Choosing moments to bound the energy of a C₉H₉ non-Kekulé triradical with one square in the Hubbard model

The molecule is C₉H₉, with the SMILES [CH2]C([CH2])=CC1=CC([CH2])=C1. Its nine carbons, numbered in that order, have one π orbital each, and the nine bonds are 1–2–3, 4–5–6–7–8, 2–4, 5–9 and 7–9. The Hamiltonian is H = −t Σ hᵢⱼ + U Σ nᵢ↑nᵢ↓, where hᵢⱼ = Σσ (c†ᵢσ cⱼσ + h.c.) hops along a bond. Here t = 1 and U = 2, so energies are in units of t.

E₀ is the lowest energy of this finite lattice model with nine π electrons. Which of 10 families of constraints raise a lower bound on it most cheaply?

Bounds are rounded outwards (lower ones down, upper ones up), and in the table of candidates, shares between 1.5% and 2% are rounded down. Unless stated otherwise, gaps and percentages come from the printed numbers.

The Hückel levels are ±2.288, ±1.732, ±0.874 and 0 (three times), so nine free electrons leave an open shell, with three in the three orbitals at 0, at a total of −9.79. With the interaction, the best determinant found, with Sᶻ = 3/2, gives E₀ ≤ −6.3195, and a Lanczos vector of spin 3/2 over 15,876 determinants gives E₀ ≤ −6.6667. Their difference, 0.3472, serves as the correlation energy.

A ground state chosen with total Sᶻ = ½ makes the matrix ⟨A†B⟩ positive semidefinite for A, B in any list of operators, and has ⟨A†(Σnᵢ − 9)⟩ = ⟨A†(Sᶻ − ½)⟩ = 0, so the least ⟨H⟩ under these conditions is a lower bound. The first list has 1, cᵢσ, nᵢ, nᵢ↑nᵢ↓, cᵢ↑cᵢ↓, the spins Sᵢ and their adjoints. Averaging over particle–hole conjugation and the four permutations of the atoms that preserve H leaves 196 unknown moments, and the bound is −9.7887, which up to rounding is no better than dropping the interaction. No state has the optimal moments found. They make atom 2 empty, single and double with probabilities p₀ = 0.000, p₁ = 1.000 and p₂ = 0.000, for which Cauchy–Schwarz limits √(⟨h₁₂⟩² + ⟨h₂₃⟩² + ⟨h₂₄⟩²) to √(8p₁)(√p₀ + √p₂) = 0.00, yet they have √(1.240² + 1.240² + 0.924²) = 1.98.

At atom 2 the equations of motion are
  [c₂↑, H] = −c₁↑ − c₃↑ − c₄↑ + 2n₂↓c₂↑,
  [n₂↓c₂↑, H] = 2n₂↓c₂↑ − (n₂↓c₁↑ − S⁻₂c₁↓ + c†₁↓c₂↑c₂↓) − (n₂↓c₃↑ − S⁻₂c₃↓ + c†₃↓c₂↑c₂↓) − (n₂↓c₄↑ − S⁻₂c₄↓ + c†₄↓c₂↑c₂↓).
They suggest some of these 10 candidates, each taken together with adjoints, spin-rotated images and i ↔ j:
- Hubbard operators: nᵢ↓cᵢ↑ on the 9 atoms
- bond hops: c†ᵢσ cⱼσ′ on the 9 bonds
- spin-dressed electrons: Sᶻᵢcⱼ↑ + S⁻ᵢcⱼ↓ on the 9 bonds
- pair-dressed holes: c†ⱼ↓cᵢ↑cᵢ↓ on the 9 bonds
- electron triples: cᵢ↑cᵢ↓cⱼ↑ on the 9 bonds
- exchange operators: Sᵢ·Sⱼ on the 9 bonds
- distant pair dressings: c†ₖ↓cᵢ↑cᵢ↓ on the 10 pairs i, k two bonds apart
- distant hops: c†ᵢσ cₖσ′ on the 10 pairs i, k two bonds apart
- three-site operators: the spin-½ parts of c†cc, one factor per atom, on the 12 connected triples
- two-site density matrices: ρ ⪰ 0 on the 9 bonds

Each round tries every candidate left. The table gives the share of the remaining gap that it closes, and in brackets the moments that it adds. Of those that close at least 2% and a third of the round's largest share, the best per added moment is kept. A row ends when its family is kept. We stop after six rounds. Figures for sets whose bounds aren't printed use unrounded values.

candidate | round 1 | round 2 | round 3 | round 4 | round 5 | round 6
Hubbard operators | 81% (67) | 71% (49)
bond hops | 67% (240) | 51% (228) | 4% (228) | 9% (194) | 5% (105) | 7% (105)
spin-dressed electrons | 0% (165) | 48% (147) | 67% (213)
pair-dressed holes | 43% (141) | 18% (129) | 8% (195) | 8% (301) | 17% (455)
electron triples | 0% (106) | 6% (94) | 0% (94) | 0% (86) | 3% (36) | 1.8% (36)
exchange operators | 0% (85) | 0% (85) | 0% (85) | 0% (85) | 0% (72) | 0% (72)
distant pair dressings | 0.5% (148) | 3% (148) | 8% (204) | 3% (348) | 9% (612) | 6% (637)
distant hops | 1% (260) | 8% (260) | 1% (248) | 17% (224) | 0.2% (176) | 1% (176)
three-site operators | 0% (974) | 12% (974) | 11% (1184) | 52% (1511)
two-site density matrices | 33% (18)

round | added | moments | largest block | seconds for the kept set | E₀ ≥ | gap/correlation energy
1 | two-site density matrices | 214 | 14 | 0.3 | −8.7456 | 599%
2 | Hubbard operators | 263 | 14 | 0.3 | −7.2678 | 173%
3 | spin-dressed electrons | 476 | 26 | 0.7 | −6.8651 | 57%
4 | three-site operators | 1987 | 65 | 15 | −6.7622 | 28%
5 | pair-dressed holes | 2442 | 77 | 22 | −6.7460 | 23%
6 | bond hops | 2547 | 77 | 25 | −6.7402 | 21%

The spin-dressed electrons work together with the two-site density matrices: they raise the bound by under 0.001 in round 1, but by 0.996 in round 2. Once the Hubbard operators are in, the gain from bond hops falls from 1.061 to 0.024. Leaving one family out of the final set multiplies its gap by 1.01 (two-site density matrices), 1.90 (Hubbard operators), 3.4 (spin-dressed electrons), 2.2 (three-site operators), 1.24 (pair-dressed holes) and 1.08 (bond hops).

Here are some uncertified moments of the optima found, beside the symmetry-averaged trial state's. Some spin correlations are left out.

moment | round 1 | round 2 | round 6 | trial state
⟨n₁↑n₁↓⟩ | 0.055 | 0.070 | 0.096 | 0.099
⟨n₂↑n₂↓⟩ | 0.060 | 0.181 | 0.184 | 0.188
⟨n₄↑n₄↓⟩ | 0.060 | 0.114 | 0.147 | 0.152
⟨n₅↑n₅↓⟩ | 0.060 | 0.163 | 0.178 | 0.186
⟨n₆↑n₆↓⟩ | 0.039 | 0.083 | 0.116 | 0.118
⟨n₇↑n₇↓⟩ | 0.061 | 0.167 | 0.177 | 0.182
⟨n₈↑n₈↓⟩ | 0.061 | 0.094 | 0.120 | 0.127
⟨h₁₂⟩ | 1.188 | 1.170 | 1.131 | 1.145
⟨h₂₄⟩ | 1.052 | 0.923 | 0.941 | 0.905
⟨h₄₅⟩ | 1.211 | 1.165 | 1.187 | 1.180
⟨h₅₆⟩ | 0.927 | 0.914 | 0.897 | 0.903
⟨h₆₇⟩ | 0.978 | 0.851 | 0.825 | 0.808
⟨h₇₈⟩ | 1.278 | 1.359 | 1.367 | 1.401
⟨S₁·S₂⟩ | – | – | −0.237 | −0.240
⟨S₂·S₄⟩ | – | – | −0.156 | −0.139
⟨S₄·S₅⟩ | – | – | −0.242 | −0.235
⟨S₅·S₆⟩ | – | – | −0.153 | −0.159
⟨S₆·S₇⟩ | – | – | −0.130 | −0.128
⟨S₇·S₈⟩ | – | – | −0.330 | −0.338

With the multipliers checked in interval arithmetic, the families kept give −6.7402 ≤ E₀ ≤ −6.6667. For other values of U, here is the bracket with the first list and Hubbard operators, and the share of it that one more family closes.

U | 1 | 4 | 8 | 16
E₀ ≤ | −8.079 | −4.666 | −2.732 | −1.444
E₀ ≥ | −8.406 | −5.586 | −3.659 | −2.076
bond hops | 1% | 5% | 4% | 3%
spin-dressed electrons | 71% | 63% | 64% | 67%
pair-dressed holes | 7% | 4% | 4% | 3%
electron triples | 0% | 0% | 0% | 0%
exchange operators | 0% | 0% | 0% | 0%
distant pair dressings | 12% | 3% | 1% | 0.1%
distant hops | 0% | 0% | 0% | 0%
three-site operators | 10% | 10% | 7% | 3%
two-site density matrices | 0% | 0% | <0.1% | 1%